The spinless Salpeter equation for a particle of mass 1 in a potential that changes its power

In the continuum in three dimensions (ħ = c = 1), H = √(p² + 1) + V(r), with V = 0.5r²/√(1 + r²). Bound the lowest level E for ℓ = 0, 1 and 2. Gaps are relative to the kinetic energy, without the rest mass.

Bounds are rounded outwards (lower ones down, upper ones up). Gaps and other percentages come from the printed numbers.

Two local substitutes for the root give lower bounds. One is Herbst's inequality, which in the sector ℓ is |p| ≥ C/r with C = 2Γ(ℓ/2 + 1)²/Γ(ℓ/2 + ½)². It's applied after √(p² + 1) ≥ s|p| + √(1 − s²) for any s in [0, 1]. The other uses that the square root is operator monotone: for any φ(r), 1 + p² ≥ M = 1 + φ′ + (2ℓ + 2)φ/r − φ², so H ≥ V + √M if M ≥ 0. From above, the root lies below each tangent (1 + p² + μ²)/(2μ), which gives a Schrödinger operator, and Ritz's method can take it exactly in momentum space. All bounds are proved in interval arithmetic. Brackets show the gap to the best bound on the other side.

For ℓ = 0, where the kinetic energy is about 0.421 (uncertified):
- With C = 2/π and s = 0.6, V + 0.6C/r ≥ 0.7245, with its minimum at r ≈ 0.86, and the mass adds about 0.8000, so E ≥ 1.524 (99.6%).
- φ = 3.6r/(4 + r²) gives M = 1 + 10.8/(4 + r²) − 20.16r²/(4 + r²)² and E ≥ 1.873 (17%), tightest at r ≈ 1.4.
- φ = 1.75r/(4 + r²) + 0.485r e^(−0.2r) gives M = 1 + 1.455e^(−0.2r) − 0.097r e^(−0.2r) − 0.235225r²e^(−0.4r) + 5.25/(4 + r²) − 1.6975r²e^(−0.2r)/(4 + r²) − 6.5625r²/(4 + r²)² and E ≥ 1.922 (5.0%), tightest at r ≈ 0.46 and 1.3.
- The best φ solves a Klein–Gordon problem: a validated node count shows 1 + p² ≥ max(1.932 − V, 0)², so E ≥ 1.932 (2.6%).
- The nonrelativistic tangent μ = 1 adds 1 to the level of p²/2 + V, at most 1.0470, so E ≤ 2.047 (27%).
- The tangent μ = 1.42 adds about 1.0621 to the level of p²/2.84 + V, at most 0.9130, so E ≤ 1.976 (10%).
- The radial function e^(−1.1r) has ⟨V⟩ ≈ 0.5569 and ⟨p²⟩ = 1.21, so Jensen's inequality would put its kinetic term below 1.4867. Its momentum density, ∝ p²/(p² + 1.21)⁴, gives about 1.4176, so E ≤ 1.975 (10%).
- Polynomials of 4, 6 and 8 terms times e^(−2r) give E ≤ 1.94315, 1.94314 and 1.94314 (3.4 s).
So 1.932 ≤ E ≤ 1.94314, a gap of 2.6%. The last Ritz step gained under 0.1% of that.

For ℓ = 1, where the kinetic energy is about 0.612 (uncertified):
- With C = π/2 and s = 0.74, V + 0.74C/r ≥ 1.3984, with its minimum at r ≈ 1.5, and the mass adds about 0.6726, so E ≥ 2.071 (54%).
- φ = 4.4r/(4 + r²) gives M = 1 + 22/(4 + r²) − 28.16r²/(4 + r²)² and E ≥ 2.301 (17%), tightest at r ≈ 1.9.
- φ = 2.03r/(4 + r²) + 10.63r/(25 + r²) gives M = 1 + 10.15/(4 + r²) + 53.15/(25 + r²) − 8.1809r²/(4 + r²)² − 43.1578r²/((25 + r²)(4 + r²)) − 134.2569r²/(25 + r²)² and E ≥ 2.379 (3.9%), tightest at r ≈ 0 and 2.1.
- The best φ gives E ≥ 2.3949 (1.3%).
- The nonrelativistic tangent μ = 1 adds 1 to the level of p²/2 + V, at most 1.57888, so E ≤ 2.5789 (30%).
- The tangent μ = 1.61 adds about 1.11556 to the level of p²/3.22 + V, at most 1.32206, so E ≤ 2.4377 (7.0%).
- The radial function r e^(−1.4r) has ⟨V⟩ ≈ 0.77706 and ⟨p²⟩ = 1.96, so Jensen's inequality would put its kinetic term below 1.72047. Its momentum density, ∝ p⁴/(p² + 1.96)⁶, gives about 1.64999, so E ≤ 2.4271 (5.3%).
- Polynomials of 4, 6 and 8 terms times r e^(−2r) give E ≤ 2.403092, 2.403057 and 2.403055 (3.7 s).
So 2.3949 ≤ E ≤ 2.403055, a gap of 1.3%. The last Ritz step gained under 0.1% of that.

For ℓ = 2, where the kinetic energy is about 0.773 (uncertified):
- With C = 8/π and s = 0.8, V + 0.8C/r ≥ 1.9122, with its minimum at r ≈ 1.9, and the mass adds about 0.6000, so E ≥ 2.512 (36%).
- φ = 5r/(4 + r²) gives M = 1 + 35/(4 + r²) − 35r²/(4 + r²)² and E ≥ 2.672 (15%), tightest at r ≈ 2.2.
- φ = r/(4 + r²) + 0.776r e^(−0.2r) gives M = 1 + 5.432e^(−0.2r) − 0.1552r e^(−0.2r) − 0.602176r²e^(−0.4r) + 7/(4 + r²) − 1.552r²e^(−0.2r)/(4 + r²) − 3r²/(4 + r²)² and E ≥ 2.769 (2.8%), tightest at r ≈ 2.1.
- The best φ gives E ≥ 2.7846 (0.82%).
- The nonrelativistic tangent μ = 1 adds 1 to the level of p²/2 + V, at most 2.03888, so E ≤ 3.0389 (33%).
- The tangent μ = 1.78 adds about 1.17090 to the level of p²/3.56 + V, at most 1.65457, so E ≤ 2.8255 (5.3%).
- The radial function r² e^(−1.6r) has ⟨V⟩ ≈ 0.990397 and ⟨p²⟩ = 2.56, so Jensen's inequality would put its kinetic term below 1.88680. Its momentum density, ∝ p⁶/(p² + 2.56)⁸, gives about 1.820805, so E ≤ 2.8113 (3.5%).
- Polynomials of 4, 6 and 8 terms times r² e^(−2.5r) give E ≤ 2.791014, 2.790975 and 2.790973 (3.8 s).
So 2.7846 ≤ E ≤ 2.790973, a gap of 0.82%. The last Ritz step gained under 0.1% of that.

The step from ℓ = 0 to ℓ = 1 is therefore between 0.451 and 0.472.